Handy–Bessis bounds for the double well x⁶ − 0.5x⁴

A particle on the whole line has H = ½p² + V, with V = x⁶ − 0.5x⁴ and ħ = m = 1. V has local minima of −0.0185 at x ≈ ±0.577; a local maximum of 0 at x = 0. Bound the lowest level, E₀.

Bounds, including derived ones, are rounded outwards (lower ones down, upper ones up). Widths come from the printed numbers.

The lowest state has no node, so μₜ = ∫xᵗψ dx are the moments of a positive measure. For a test function h, (H − E)h = R with
  R = −0.5h″ + (x⁶ − 0.5x⁴ − E)h.
At E = E₀, ∫Rψ dx = 0. Taking h = xᵗ for even t gives
  μₜ₊₆ − 0.5μₜ₊₄ − Eμₜ − 0.5t(t − 1)μₜ₋₂ = 0
With μ₀ = 1, in terms of E, μ₂ and μ₄,
  μ₆ = E + 0.5μ₄
  μ₈ = 1 + 0.5E + Eμ₂ + 0.25μ₄
  μ₁₀ = 0.5 + 0.25E + 6μ₂ + 0.5Eμ₂ + 0.125μ₄ + Eμ₄
  μ₁₂ = (4 + 2E + 16E² + 48μ₂ + 4Eμ₂ + 241μ₄ + 16Eμ₄)/16
  μ₁₄ = (4 + 930E + 32E² + 48μ₂ + 4Eμ₂ + 32E²μ₂ + 689μ₄ + 24Eμ₄)/32

Their Hankel matrix must be positive. For instance,
  μ₂μ₆ − μ₄² = Eμ₂ + 0.5μ₂μ₄ − μ₄² ≥ 0
  μ₄μ₈ − μ₆² = −E² + μ₄ − 0.5Eμ₄ + Eμ₂μ₄ ≥ 0
Where that fails, some h has R > 0, which the integral above forbids at E₀. At E = 0.35,
  h = x⁴ − 8x² + 17
  h″ = 12x² − 16
  R = x¹⁰ − 8.5x⁸ + 21x⁶ − 8.85x⁴ − 3.2x² + 2.05
R is positive, with minimum 0.36 at x ≈ ±0.715. As h > 0 too, the local energy E + R/h exceeds E, and E₀ > 0.35 (Barta).
At E = 0.8,
  h = x⁶ − 15x⁴ + 75x² − 97
  h″ = 30x⁴ − 180x² + 150
  R = x¹² − 15.5x¹⁰ + 82.5x⁸ − 135.3x⁶ + 45.5x⁴ + 30x² + 2.6
R is positive, with minimum 2.6 at x = 0. Here h changes sign at x ≈ ±1.40. Kept only where h < 0, so that hR < 0, the test function is a trial state of energy below E, so E₀ < 0.8.
The table has the best bounds found as more moments are used, each with an exactly checked h. Diagonalization guides the search for E. The interval's width is relative to the first excitation energy, E₁ − E₀ ≈ 1.70.

moments up to | largest parity block | E₀ | width | seconds
x⁶ | 2 | ≥ −0.03 | — | 0.02
x⁸ | 3 | ≥ −0.03 | — | 0.03
x¹⁰ | 3 | ≥ 0.42 | — | 0.03
x¹² | 4 | [0.51, 0.74] | 0.14 | 0.03
x¹⁴ | 4 | [0.51, 0.618] | 0.064 | 0.03
x¹⁶ | 5 | [0.546, 0.616] | 0.041 | 0.04
x²⁰ | 6 | [0.576, 0.5871] | 0.0065 | 0.04
x²⁴ | 7 | [0.58516, 0.5870] | 0.0011 | 0.04
x²⁸ | 8 | [0.58529, 0.58558] | 1.7×10⁻⁴ | 0.05
x³² | 9 | [0.585461, 0.585488] | 1.6×10⁻⁵ | 0.06
x⁴⁰ | 11 | [0.5854769, 0.58547788] | 5.8×10⁻⁷ | 0.09

Any positive factor may multiply both the measure and the test function, which changes the recursion. With moments up to x¹⁴, and factors scaled to the diagonalized state's size:

factor | E₀ | width
exp(−0.4x²) | [0.544, 0.65] | 0.062
exp(−x²) | [0.570, 0.64] | 0.041
exp(−2x²) | [0.540, 0.603] | 0.037
exp(−0.2x⁴) | [0.564, 0.65] | 0.051
exp(−0.6x⁴) | ≤ 0.601 | —
exp(−1.5x⁴) | ≤ 0.73 | —

With the factor exp(−2x²),
  R = −0.5h″ + 4xh′ + (x⁶ − 0.5x⁴ − 8x² + 2 − E)h
  μₜ₊₆ − 0.5μₜ₊₄ − 8μₜ₊₂ + [2(2t + 1) − E]μₜ − 0.5t(t − 1)μₜ₋₂ = 0
At E = 0.56,
  h = x¹⁰ − 10x⁸ + 30x⁶ + 70x⁴ + 114x² + 79.2
  h′ = 10x⁹ − 80x⁷ + 180x⁵ + 280x³ + 228x
  h″ = 90x⁸ − 560x⁶ + 900x⁴ + 840x² + 228
  R = x¹⁶ − 10.5x¹⁴ + 27x¹² + 176.44x¹⁰ − 540.4x⁸ + 505.4x⁶ − 180.8x⁴ + 22.56x² + 0.048
R is positive, with minimum 0.048 at x = 0. Also h > 0, so E₀ > 0.56.
At E = 0.61,
  h = x⁸ − 2x⁶ − 4x⁴ − 7x² − 4.98
  h′ = 8x⁷ − 12x⁵ − 16x³ − 14x
  h″ = 56x⁶ − 60x⁴ − 48x² − 14
  R = x¹⁴ − 2.5x¹² − 11x¹⁰ + 44.39x⁸ − 48.26x⁶ + 18.93x⁴ − 1.89x² + 0.0778
R is positive, with minimum 0.022 at x ≈ ±0.254. Here h changes sign at x ≈ ±1.92, so E₀ < 0.61.

moments up to | E₀ with this factor | width | seconds
x⁶ | ≥ −8.22 | — | 0.02
x⁸ | [−1.75, 2.21] | 2.3 | 0.03
x¹⁰ | [0.47, 1.12] | 0.38 | 0.02
x¹² | [0.540, 0.74] | 0.12 | 0.02
x¹⁴ | [0.540, 0.603] | 0.037 | 0.02
x¹⁶ | [0.565, 0.5902] | 0.015 | 0.03
x²⁰ | [0.58501, 0.5879] | 0.0017 | 0.04
x²⁴ | [0.58522, 0.58554] | 1.9×10⁻⁴ | 0.04
x²⁸ | [0.585471, 0.585505] | 2.0×10⁻⁵ | 0.05
x³² | [0.5854749, 0.5854785] | 2.1×10⁻⁶ | 0.06
x⁴⁰ | [0.58547759, 0.58547764] | 2.9×10⁻⁸ | 0.09

E₀ is concave in the coefficient of x⁶ in V, with slope ⟨x⁶⟩. The same method gives E₀ ≥ 0.5715286 at 0.94 and E₀ ≥ 0.5986252 at 1.06. The chords to E₀ ≤ 0.58547764 at 1 put ⟨x⁶⟩ in [0.219, 0.233], and diagonalization gives 0.226.

Perturbation theory about the oscillator 2x², whose lowest state is exp(−x²), multiplies that state by 1 + h₁ + h₂ + …, with
  h₁ = (69x² − 18x⁴ − 16x⁶)/192
  h₂ = (51075x² + 41985x⁴ + 3900x⁶ + 1380x⁸ + 5184x¹⁰ + 1280x¹²)/368640
Its partial sums, of the terms as rounded, compare with the best bounds on E₀ as follows.

order | energy term | sum | (sum − nearer bound)/(E₁ − E₀)
0 and 1 | 41/64 ≈ 0.6406 | 0.6406 | 0.032
2 | −1135/8192 ≈ −0.1385 | 0.5021 | −0.049
3 | ≈ 0.7372 | 1.2393 | 0.38
4 | ≈ −8.8130 | −7.5737 | −4.8
5 | ≈ 162.5692 | 154.9955 | 91

Let E* be the lowest level for odd states. With test functions x exp(−2x²) h,
  R = −0.5h″ + (4x − x⁻¹)h′ + (x⁶ − 0.5x⁴ − 8x² + 6 − E)h
  μₜ₊₆ − 0.5μₜ₊₄ − 8μₜ₊₂ + [2(2t + 3) − E]μₜ − 0.5t(t + 1)μₜ₋₂ = 0
  μ₆ = −6 + E + 8μ₂ + 0.5μ₄
  μ₈ = 0.5E − 10μ₂ + Eμ₂ + 8.25μ₄
  μ₁₀ = −48 + 8.25E + 69μ₂ + 0.5Eμ₂ − 13.875μ₄ + Eμ₄
At E = 2.23,
  h = x¹⁰ − 9x⁸ + 13x⁶ + 30x⁴ + 60x² + 48
  h′ = 10x⁹ − 72x⁷ + 78x⁵ + 120x³ + 120x
  h″ = 90x⁸ − 504x⁶ + 390x⁴ + 360x² + 120
  R = x¹⁶ − 9.5x¹⁴ + 9.5x¹² + 139.27x¹⁰ − 435.93x⁸ + 463.01x⁶ − 183.9x⁴ + 22.2x² + 0.96
R is positive, with minimum 0.25 at x ≈ ±0.597. Also h > 0, so E* > 2.23.
At E = 2.31,
  h = x⁸ − 1.5x⁶ − 4x⁴ − 8.4x² − 6.73
  h′ = 8x⁷ − 9x⁵ − 16x³ − 16.8x
  h″ = 56x⁶ − 45x⁴ − 48x² − 16.8
  R = x¹⁴ − 2x¹² − 11.25x¹⁰ + 41.29x⁸ − 48.065x⁶ + 23.305x⁴ − 4.356x² + 0.3663
R is positive, with minimum 0.095 at x ≈ ±0.395. Here h changes sign at x ≈ ±1.87, so E* < 2.31.
Moments up to x⁴⁰ put E* in [2.28177950, 2.28177961], and E* − E₀ in [1.69630186, 1.69630202].